Quantum free energy of a well with threefold symmetry at T = 1

With ħ and Boltzmann's constant 1, H = (p_x² + p_y²)/2 + V on the whole plane, and V = x² + y² + (1/2)(x² − y² + 2x)² + (1/2)(2xy − 2y)² + (1/8)(x² + y²)². Bound F = −T ln Z, where Z = tr e^(−H/T).

Bounds are rounded outwards (lower ones down, upper ones up), and the gaps between them come from the printed numbers, unless stated otherwise.

Expanded, V = (5/8)x⁴ + (5/4)x²y² + (5/8)y⁴ + 2x³ − 6xy² + 3x² + 3y².

Take a Gaussian state centred at 0 with covariances [1/5, 0; 0, 1/5] in position and [3/2, 0; 0, 3/2] in momentum. By Wick, ⟨x⁴⟩ = 3/25, ⟨x²y²⟩ = 1/25, ⟨y⁴⟩ = 3/25, ⟨x³⟩ = 0, ⟨xy²⟩ = 0, ⟨x²⟩ = 1/5 and ⟨y²⟩ = 1/5, so ⟨H⟩ = 3/2 + 3/40 + 1/20 + 3/40 + 3/5 + 3/5 = 29/10. The covariances' product has eigenvalues (n + ½)² = 3/10, 3/10, and those Bose occupations give the entropy S = Σ[(n + 1)ln(n + 1) − n ln n] ≈ 0.38806. Any state has ⟨H⟩ − TS ≥ F (Gibbs–Bogoliubov), so F ≤ 2.5120.

Oscillator states |n,m⟩ of frequencies 3 and 3 have ⟨H⟩ = (5/48)n² + (5/36)nm + (5/48)m² + (385/144)n + (385/144)m + 95/36, whose lowest values are 2.639, 5.417, 5.417, 8.333, 8.403, 8.403. By Peierls's inequality their Boltzmann factors sum to at most Z, so all those with n, m ≤ 17 together give F ≤ 2.5127.

From below, V = (5/4)x² + (5/4)y² − 1/8 + P with P = (1/2)(x² − y² + 2x)² + (1/2)(2xy − 2y)² + (1/8)(x² + y² − 1)² ≥ 0. Dropping P lowers every level, and leaves a harmonic well with floor −1/8 and ω² = 5/2, 5/2. The floor plus Σ T ln(2 sinh(ω/2T)), about −0.1250 + 0.5602 + 0.5602, gives F ≥ 0.9954.

Golden–Thompson, tr e^(A+B) ≤ tr e^A e^B, puts F above its classical value: Z ≤ (T/2π) ∫e^(−V/T). The first factor is 0.159155, and interval arithmetic puts the integral at most 1.0902, so F ≥ 1.7515.

Jensen's inequality for paths about their centroid (Feynman–Hibbs) smears V with variance 1/(12T) = 1/12 into (5/8)x⁴ + (5/4)x²y² + (5/8)y⁴ + 2x³ − 6xy² + (41/12)x² + (41/12)y² + 77/144. The same formula then bounds Z from below, with an integral of at least 0.54831, so F ≤ 2.4388.

Another split, picked for its gap in a larger basis, is V = 3x² + 3y² − 8 + P with P = (1/2)(x² − y² + 2x)² + (1/2)(2xy − 2y)² + (1/8)(x² + y² − 8)². Now keep P, and let Π project on the harmonic well's states of few quanta. The levels of ΠHΠ bound F from above. Replacing P by the smaller PΠ(ΠPΠ)⁻¹ΠP (Bazley–Fox) bounds it from below, and changes only finitely many harmonic levels, so the rest sum exactly. Gaps are relative to the estimated mean energy above V's minimum, Δ ≈ 3.03.
quanta | states | F ≥ | F ≤ | gap/Δ | time
1 | 3 | −1.946 | 2.551 | 148% | <0.01 s
2 | 6 | −0.022 | 2.479 | 83% | <0.01 s
4 | 15 | 2.178 | 2.392 | 7.1% | <0.01 s
6 | 28 | 2.363 | 2.377 | 0.46% | 0.01 s
8 | 45 | 2.3718 | 2.3735 | 0.056% | 0.02 s
12 | 91 | 2.372710 | 2.372764 | 0.0018% | 0.03 s
16 | 153 | 2.3727337 | 2.3727359 | 7.3×10⁻⁵% | 0.07 s
22 | 276 | 2.3727345 | 2.3727346 | 3.3×10⁻⁶% | 0.2 s
With 28 states the first levels lie in [2.559, 2.561], [4.94, 4.98], [4.94, 4.98], [6.94, 7.01], [7.57, 7.81], [7.57, 7.81]. With the first split, 45 states would leave an unrounded gap of 0.47% of Δ. That split's harmonic bound beats the first row's lower bound.

These are the bounds on F over a range of temperatures, with each simple method's parameters chosen anew.
T | harmonic: F ≥ | classical: F ≥ | 276 states | Gaussian: F ≤ | Peierls: F ≤ | Hibbs: F ≤
2 | −0.917 | 0.790 | [1.185, 1.186] | 1.552 | 1.544 | 1.201
1 | 0.995 | 1.751 | [2.372, 2.373] | 2.512 | 2.513 | 2.439
1/2 | 1.423 | 1.572 | [2.551, 2.552] | 2.628 | 2.631 | 2.848
1/4 | 1.470 | 1.136 | [2.559, 2.560] | 2.632 | 2.632 | 3.808